Zero-range trimers of two identical ⁷Li bosons and one ⁴He atom

Two identical ⁷Li bosons and one ⁴He atom are at rest in the continuum, with orbital angular momentum L = 0. Units are such that ħ²/2m = 4/7 and 1. The ⁷Li–⁴He pairs alone have zero-range s-wave forces, which act only while the third particle's wave number q is below Λ = 1. The scattering length is a = −20, −100, −1000, ∞, 5000, 100 or 40. Enclose the trimers' energies E = −B.

Bounds and ranges are rounded outwards (lower ends down, upper ends up), with λ rounded up. Percentage excesses and successive ratios come from the printed bounds.

Counting levels. Below the dimer threshold, the number of levels under −B equals the number of eigenvalues above 1 of the Skorniakov–Ter-Martirosian kernel K(q, q′) on 0 < q < Λ (Birman–Schwinger). With k = ħ²/2m, a pair ij and its spectator l have kinetic energy κp² + νq², where κ = kᵢ + kⱼ and ν = kₗ + kᵢkⱼ/κ, and d(q) is the pair's inverse scattering amplitude. Passing a particle k from a pair κ to a pair κ′ contributes w/(π sin φ) times the Legendre function Q₀(z) = artanh(1/z), where sin φ = k/√(κκ′) and w counts the exchanges:
⁷Li–⁴He has κ = 11/7 and ν = 72/77, so d(q) = √((72/121)q² + (7/11)B) − 1/a;
w = 1 and sin φ ≈ 0.6364 give K ≈ 0.5002 Q₀[((11/7)q² + (11/7)q′² + B)/(2qq′)]/√(d(q) d(q′)).
These decimals are rounded, and everything is calculated from the unrounded κ, ν and sin φ.

Scale invariance. At B = 1/a = 0 and without the cut-off, K multiplies q^(is − 1/2) by 2w sinh(φs)/[s sin 2φ cosh(πs/2)]. At s = 0 and φ ≈ 0.68978 this becomes 2wφ/sin 2φ, which is at most λ = 1.406. It falls to 1 at s₀ ∈ [0.57895, 0.57896], so when every a is infinite there is an Efimov tower, with energy ratios tending to exp(2π/s₀) ≈ 5.167×10⁴. Since Q₀ is positive and falls as B grows, Schur's test rules out levels below −B if d(q) ≥ λq√(ν/κ) for all q < Λ. Take a = ∞. The worst q is Λ, so B ≤ κ(λΛ√(ν/κ) + 1/a)² − νΛ² ≤ 0.914.

Sharper tests. A trace of K² or K⁴ below 1 also excludes levels. For two-sided bounds, K is interpolated at n Gauss points on each of about 10 panels (more at shallower depths). Analyticity bounds the error in the Hilbert–Schmidt norm by a δ ∝ 3⁻ⁿ, and no eigenvalue moves by more. For the lowest level:
test | B ≥ | B ≤ | its excess over the best lower bound | time
Schur's test | – | 0.914 | 1.9×10⁵% | <0.01 s
tr K² < 1 | – | 0.00173 | 267% | 0.04 s
tr K⁴ < 1 | – | 0.000575 | 22% | 0.05 s
n = 7, δ ≈ 0.12 | – | 0.00394 | 736% | 0.1 s
n = 10, δ ≈ 0.0043 | 0.00042 | 0.00057 | 21% | 0.1 s
n = 14, δ ≈ 5.3×10⁻⁵ | 0.0004708 | 0.0004721 | 0.14% | 0.1 s
n = 19, δ ≈ 2.2×10⁻⁷ | 0.000471448 | 0.000471458 | 0.0021% | 0.2 s
At that level K's largest eigenvalues in size are about 1.000, 0.471, 0.203, 0.089 and 0.040; all but the 1 are slack in the traces. As the depth below threshold shrinks, the three highest eigenvalues rise (uncertified; the trace runs over all, unrounded):
depth | first | second | third | tr K²
0.05 | 0.5654 | 0.1150 | 0.0245 | 0.3336
0.005 | 0.8285 | 0.2870 | 0.0952 | 0.7791
0.0005 | 0.9966 | 0.4666 | 0.1998 | 1.260
5×10⁻⁵ | 1.105 | 0.6252 | 0.3179 | 1.747
5×10⁻⁶ | 1.176 | 0.7567 | 0.4355 | 2.234
5×10⁻⁸ | 1.261 | 0.9480 | 0.6442 | 3.209
5×10⁻¹⁰ | 1.307 | 1.072 | 0.8075 | 4.184

The spectrum, with n = 19 (14 for the last column) and up to five levels. Depths are measured from the threshold.
a | threshold B | depths of the levels | any other is shallower than
−20 | 0 | none found | 9×10⁻¹²
−100 | 0 | none found | 9×10⁻¹²
−1000 | 0 | [0.0003783, 0.0003784] | 9×10⁻¹²
∞ | 0 | [0.00047144, 0.00047146]; [9.1212×10⁻⁹, 9.1221×10⁻⁹] | 9×10⁻¹²
5000 | 6.286×10⁻⁸ | [0.0004907, 0.0004908]; [1.272×10⁻⁷, 1.273×10⁻⁷] | 9×10⁻¹²
100 | 0.0001571 | [0.001558, 0.001559]; [1.596×10⁻⁷, 1.598×10⁻⁷] | 2×10⁻⁸
40 | 0.0009821 | [0.003483, 0.003484] | 1×10⁻⁷
At a = ∞ successive ratios lie in [51681, 51689], against the limit of about 5.167×10⁴. At a = −1000 the trimer is Borromean, as no pair binds.